Beyond T2 with three-electron density matrices: HCSi⁻, (8e, 8o)

The model geometry is linear, with these bond lengths in Å: Si–C 1.64; C–H 1.09. H is the Coulomb Hamiltonian of 8 electrons in the 8 natural orbitals of a ¹A₁ CASSCF/cc-pVDZ solution, with 7 inner orbitals (5 a₁, 1 b₁, 1 b₂) kept full. This finite model is defined by its integrals in double precision, and its lower bounds say nothing about the continuum.

Orbitals (C2v labels; main atomic weights):
1 (a₁): σ(C–H); H 1s 41%, C 2s 35%
2 (a₁): σ(Si–C); Si 3p 37%, C 2p 37%
3 (b₁), 4 (b₂): π(Si–C); C 2p 56%, Si 3p 43%
5 (b₁), 6 (b₂): π*(Si–C); Si 3p 52%, C 2p 44%
7 (a₁): σ*(Si–C, C–H); C 2s 40%, Si 3p 30%
8 (a₁): σ*(Si–C, C–H); C 2p 40%, H 1s 33%

The determinant Φ with occupations |22220000⟩ lies at −327.2695 hartree. E is H's lowest singlet eigenvalue, in millihartree (mEh) from there, and −E will be called the correlation energy. How much of the gap that the two-electron conditions leave do the four three-electron conditions close, and which of them matter?

Energy bounds are rounded outwards (lower ones down, upper ones up). The gaps and percentages that follow come from the printed numbers, except the last sentence's shares, which are rounded to add up to 100%.

⟨H⟩ is linear in the one- and two-electron density matrices (the moments), so its minimum under conditions that every state obeys is a lower bound, here certified in interval arithmetic. The minimizing moments are called the optimum. With annihilators a, occupations n = a†a and their total N, ⟨B†B⟩ ≥ 0 for any linear combination B of monomials aa (D), a†a† (Q) or a†a (G). For aaa (T1) or a†aa (T2), the three-electron terms cancel in ⟨B†B + BB†⟩ ≥ 0. The moments are spin-invariant, and obey the sum rules ⟨X(N − 8)⟩ = ⟨XS_z⟩ = 0 for X = 1 or a†a.

Full CI (492 ¹A₁ functions) gives a state Ψ with the leading weights |22220000⟩ 0.906, |22111100⟩ 0.020, |22022000⟩ 0.018, |22200200⟩ 0.018, |21121010⟩ 0.0044, |21210110⟩ 0.0044. Ψ proves E ≤ −121.4065 and is numerically exact, so a lower bound's gap to that is its own slack. With two-electron moments alone:
conditions | E ≥ | gap | gap over −E | seconds
DQG | −137.31 | 15.9035 | 13% | 0.2
DQG+T1 | −126.91 | 5.5035 | 4.5% | 0.6
DQG+T1+T2 | −122.345 | 0.9385 | 0.77% | 2.9

T1 and T2 each ask only that a sum of two squares be positive. With three-electron moments as further unknowns, each square can be held positive alone: ⟨B†B⟩ ≥ 0 for B of type aaa (D3) and a†a†a† (Q3), which add up to T1, and a†aa (E3) and a†a†a (F3), which add up to T2. The sum rules, now also with X = a†a†aa, tie the 56 electron triples to the 28 pairs. The unknowns grow from 352 to 4,488, and the new conditions are matrices of these sizes, by spatial symmetry.
operators | a₁ | a₂ | b₁ | b₂
D3, Q3, spin 1/2 | 52 | 32 | 42 | 42
D3, Q3, spin 3/2 | 12 | 16 | 14 | 14
E3, F3, spin 1/2 | 160 | 96 | 128 | 128
E3, F3, spin 3/2 | 64 | 48 | 56 | 56

Each line below adds some of them to DQG+T1+T2. An eigenvalue is the least value of a condition's mean square over B with coefficients of norm 1, and the last column has those below −10⁻⁵ of the conditions left out, at the optimum found. That optimum is uncertified. Its three-electron moments do not enter ⟨H⟩ and need not be unique, so one violated inequality can sometimes be mended at no cost, even where the whole condition cannot.
added | E ≥ | gap over −E | share of the DQG+T1+T2 gap closed | seconds | eigenvalues
D3 and Q3 | −122.345 | 0.77% | 0% | 125 | E3 −0.0099, F3 −0.010
E3 | −121.618 | 0.17% | 77% | 110 | D3 −0.00001, Q3 −0.00059, F3 −0.00098
F3 | −121.611 | 0.17% | 78% | 92 | D3 −0.00062, Q3 −0.00003, E3 −0.00088
E3 and F3 | −121.4830 | 0.063% | 92% | 104 | D3 −0.00001, Q3 −0.00001
all four | −121.4818 | 0.062% | 92% | 108 | –

With D3 and Q3, the optimum violates F3, for example on orbitals 1 [σ(C–H)], 2 [σ(Si–C)] and 7, 8 [σ*(Si–C, C–H)]. Take B₁ = a†₇↑a†₈↑a₂↓ and B₂ = a†₁↑a†₂↑a₂↓.
rounded mean of | Ψ | optimum
B₁†B₁ = n₂↓(1−n₇↑)(1−n₈↑) = n₂↓ − n₂↓n₇↑ − n₂↓n₈↑ + n₂↓n₇↑n₈↑ | 0.96833 | 0.96777
B₂†B₂ = (1−n₁↑)(1−n₂↑)n₂↓ | 0.00039 | 0.00024
B₁†B₂ = n₂↓a†₁↑a†₂↑a₈↑a₇↑ | −0.01665 | −0.01700
In the last column the cross term's size exceeds the Cauchy–Schwarz limit √(0.96777×0.00024) = 0.01524. For B = B₁ + 45B₂, ⟨B†B⟩ = 0.96777 + 2025×0.00024 − 90×0.01700 = −0.07623, against 0.25958 in Ψ. T2 lets this pass, because the optimum's ⟨BB†⟩ is about 16, which makes up for it. Imposing this 2×2 block alone gains next to nothing.

With E3, the optimum violates F3, for example on orbitals 1 [σ(C–H)], 2 [σ(Si–C)] and 7, 8 [σ*(Si–C, C–H)]. Take B₁ = a†₇↑a†₈↑a₂↓ and B₂ = a†₁↑a†₂↑a₂↓.
rounded mean of | Ψ | optimum
B₁†B₁ = n₂↓(1−n₇↑)(1−n₈↑) = n₂↓ − n₂↓n₇↑ − n₂↓n₈↑ + n₂↓n₇↑n₈↑ | 0.96833 | 0.96812
B₂†B₂ = (1−n₁↑)(1−n₂↑)n₂↓ | 0.00039 | 0.00025
B₁†B₂ = n₂↓a†₁↑a†₂↑a₈↑a₇↑ | −0.01665 | −0.01670
In the last column the cross term's size exceeds the Cauchy–Schwarz limit √(0.96812×0.00025) = 0.01556. For B = B₁ + 48B₂, ⟨B†B⟩ = 0.96812 + 2304×0.00025 − 96×0.01670 = −0.05908, against 0.26849 in Ψ. T2 lets this pass, because the optimum's ⟨BB†⟩ is about 19, which makes up for it. Imposing this 2×2 block alone gains next to nothing.

With F3, the optimum violates E3, for example on orbitals 1 [σ(C–H)], 3 [π(Si–C)], 5 [π*(Si–C)] and 7, 8 [σ*(Si–C, C–H)]. Take B₁ = a†₃↓a₈↑a₁↑, B₂ = a†₈↓a₇↑a₅↑ and B₃ = a†₅↓a₈↑a₇↑.
rounded mean of | Ψ | optimum
B₁†B₁ = n₁↑(1−n₃↓)n₈↑ = n₁↑n₈↑ − n₁↑n₃↓n₈↑ | 0.00125 | 0.00124
B₂†B₂ = n₅↑n₇↑(1−n₈↓) | 0.00105 | 0.00103
B₃†B₃ = (1−n₅↓)n₇↑n₈↑ | 0.00036 | 0.00033
B₁†B₂ = a†₁↑a†₈↑a₃↓a†₈↓a₇↑a₅↑ = −a†₁↑a†₈↑a†₈↓a₇↑a₅↑a₃↓ | 0.00002 | 0.00004
B₁†B₃ = n₈↑a†₁↑a†₅↓a₇↑a₃↓ | −0.00059 | −0.00059
B₂†B₃ = n₇↑a†₅↑a†₅↓a₈↓a₈↑ | 0.00002 | 0.00040
For B = B₁ − B₂ + 2B₃, the last column gives ⟨B†B⟩ = 0.00124 + 0.00103 + 4×0.00033 − 2×0.00004 − 4×0.00059 − 4×0.00040 = −0.00045, against 0.00126 in Ψ. T2 lets this pass, because the optimum's ⟨BB†⟩ is about 0.12, which makes up for it. Imposing this 3×3 block alone gains next to nothing.

The optima can be compared with Ψ. In this selection, n with no arrow counts both spins, and S is an orbital's spin.
rounded mean of | Ψ | all four | DQG+T1+T2 | DQG
n₁ | 1.976 | 1.976 | 1.976 | 1.968
n₂ | 1.973 | 1.973 | 1.972 | 1.968
n₃, n₄ | 1.926 | 1.926 | 1.924 | 1.915
n₅, n₆ | 0.075 | 0.075 | 0.077 | 0.086
n₇ | 0.028 | 0.028 | 0.028 | 0.034
n₈ | 0.021 | 0.021 | 0.022 | 0.028
a†₅↑a†₅↓a₃↓a₃↑ | −0.137 | −0.137 | −0.138 | −0.140
a†₈↑a†₈↓a₂↓a₂↑ | −0.040 | −0.040 | −0.041 | −0.077
a†₈↑a†₈↓a₁↓a₁↑ | −0.040 | −0.040 | −0.040 | −0.045
S₃·S₅ | −0.017 | −0.017 | −0.016 | −0.016
S₃·S₄ | −0.009 | −0.009 | −0.010 | −0.017

So −121.4818 ≤ E ≤ −121.4065. The three-electron conditions divide the gap by about 0.9385/0.0753 = 12, for 37 times the run time. What is left is the sum of the certificate's squares in Ψ. In the one found, before rounding, F3 holds 52%, E3 holds 45% and the others 3%.